A strict-correlation bound on the ground state of five dipoles hopping on 9 sites of a square lattice

A finite lattice model has five spin-polarized fermionic dipoles, at most one per site. The sites are A (1,0), B (1,1), C (0,2), D (1,2), E (2,2), F (0,3), G (1,3), H (2,3), J (0,4):

    A
    B
  C D E
  F G H
  J

The dipolar pair energy 400/r³ is rounded to w = 400, 141, 50, 36, 18, 15, 13, 6 at squared distances r² = 1, 2, 4, 5, 8, 9, 10, 17. A trap 120r² around D gives the rounded site energies v = A 480, B 120, C 120, D 0, E 120, F 240, G 120, H 240, J 600. With n_i counting the particles on site i, the Hamiltonian is Ĥ = T + Σ v_i n_i + W, where W is the total repulsion and T hops with amplitude −t = −20 along the bonds AB, BD, CD, CF, DE, DG, EH, FG, FJ, GH. E₀ is its lowest eigenvalue.

Bounds are rounded outwards (lower ones down, upper ones up). Gaps come from the printed numbers.

The pair energies are
    B   C   D   E   F   G   H   J
A 400  36  50  36  13  15  13   6
B     141 400 141  36  50  36  13
C         400  50 400 141  36  50
D             400 141 400 141  36
E                  36 141 400  18
F                     400  50 400
G                         400 141
H                              36

Upper bounds. Without hopping, the best configuration (list of occupied sites) is BCEGJ, with repulsion 141 + 141 + 50 + 13 + 50 + 141 + 50 + 141 + 18 + 141 = 886 and site energy 1080, so E₀ ≤ 1966. A trial vector from diagonalizing 126 states gives E₀ ≤ 1953.49, with ⟨n⟩ = A 0.03, B 0.97, C 1.00, D 0.003, E 0.99, F 0.01, G 0.98, H 0.02, J 0.99 (rounding makes them total 4.99). Gaps are relative to the 12.51 that hopping gains.

Lower bounds. For any potential u, Ĥ = (T + Σ (v_i + u_i) n_i) + (W − Σ u_i n_i). The first part describes free fermions, and is at least the sum of its lowest filled levels, which are rounded down here. The second is classical, and is at least its minimum over the 126 configurations.
1. Take u = 0. The filled levels sum to −12.41 + 114.84 + 116.74 + 119.71 + 127.12 = 466.00. The classical minimum is 634, at ACEGJ. So E₀ ≥ 1100.00 (gap 6822%).
2. Take u = −v, which leaves bare hopping. The filled levels sum to −51.80 − 27.15 − 22.44 − 8.79 + 0.00 = −110.18. The classical minimum is 886 + 1080 = 1966, at BCEGJ. So E₀ ≥ 1855.82 (gap 781%).
3. Take the mean field of the trial occupations, Σ_{j≠i} w_ij ⟨n_j⟩, rounded and shifted: u = (257, 133, 157, 1393, 129, 1036, 258, 672, 0). The filled levels sum to 248.00 + 251.85 + 276.24 + 376.43 + 599.41 = 1751.93. The classical minimum is 886 − 3358 = −2472, at ADFHJ. So E₀ ≥ −720.07 (gap 21371%).
4. Maximize over u, which is Kohn–Sham theory with the strictly correlated functional, and round: u = (113, 399, 399, 646, 399, 476, 419, 376, 0). The filled levels sum to 504.56 + 514.02 + 516.26 + 532.70 + 596.86 = 2664.40. The classical minimum is 1280 − 2010 = −730, at ABDFH (tied with ACDFH, ACDHJ, ADEFH and BCEGJ). So E₀ ≥ 1934.40 (gap 153%).

Before u is rounded, mixtures of the free ground states and of the classical minima share one density, A 0.07, B 0.93, C 0.97, D 0.07, E 0.95, F 0.04, G 0.93, H 0.07, J 0.96 (uncertified; rounding makes them total 4.99). The determinant of the filled levels is itself a trial state, with energy at most 2000.5, which is worse than not hopping at all. The gap of 19.09 has two sources: the trial vector lies 12.42 above step 4's sum of levels and 6.67 above its classical minimum. Seven of the vector's likeliest configurations are
configuration | repulsion W | Σu | W − Σu above its minimum | probability
BCEGJ | 886 | 1616 | 0 | 0.939
ACEGJ | 634 | 1330 | 34 | 0.030
BCEHJ | 921 | 1573 | 78 | 0.015
BCGHJ | 1044 | 1593 | 181 | 0.0047
BCEFG | 1536 | 2092 | 174 | 0.0045
BCEFJ | 1285 | 1673 | 342 | 0.0014
BEFGJ | 1376 | 1693 | 413 | 0.0010

Changing the hopping, with u optimized anew and each gap relative to that hopping's gain:
t | E₀ ≥, with u = 0 | E₀ ≥, best u | E₀ ≤ | gap
8 | 1111.7 | 1960.41 | 1963.97 | 175%
20 | 1100.0 | 1934.40 | 1953.49 | 153%
80 | 942.8 | 1682.10 | 1799.17 | 70%
200 | 441.0 | 1063.73 | 1273.07 | 30%
300 | −43.6 | 529.33 | 767.56 | 20%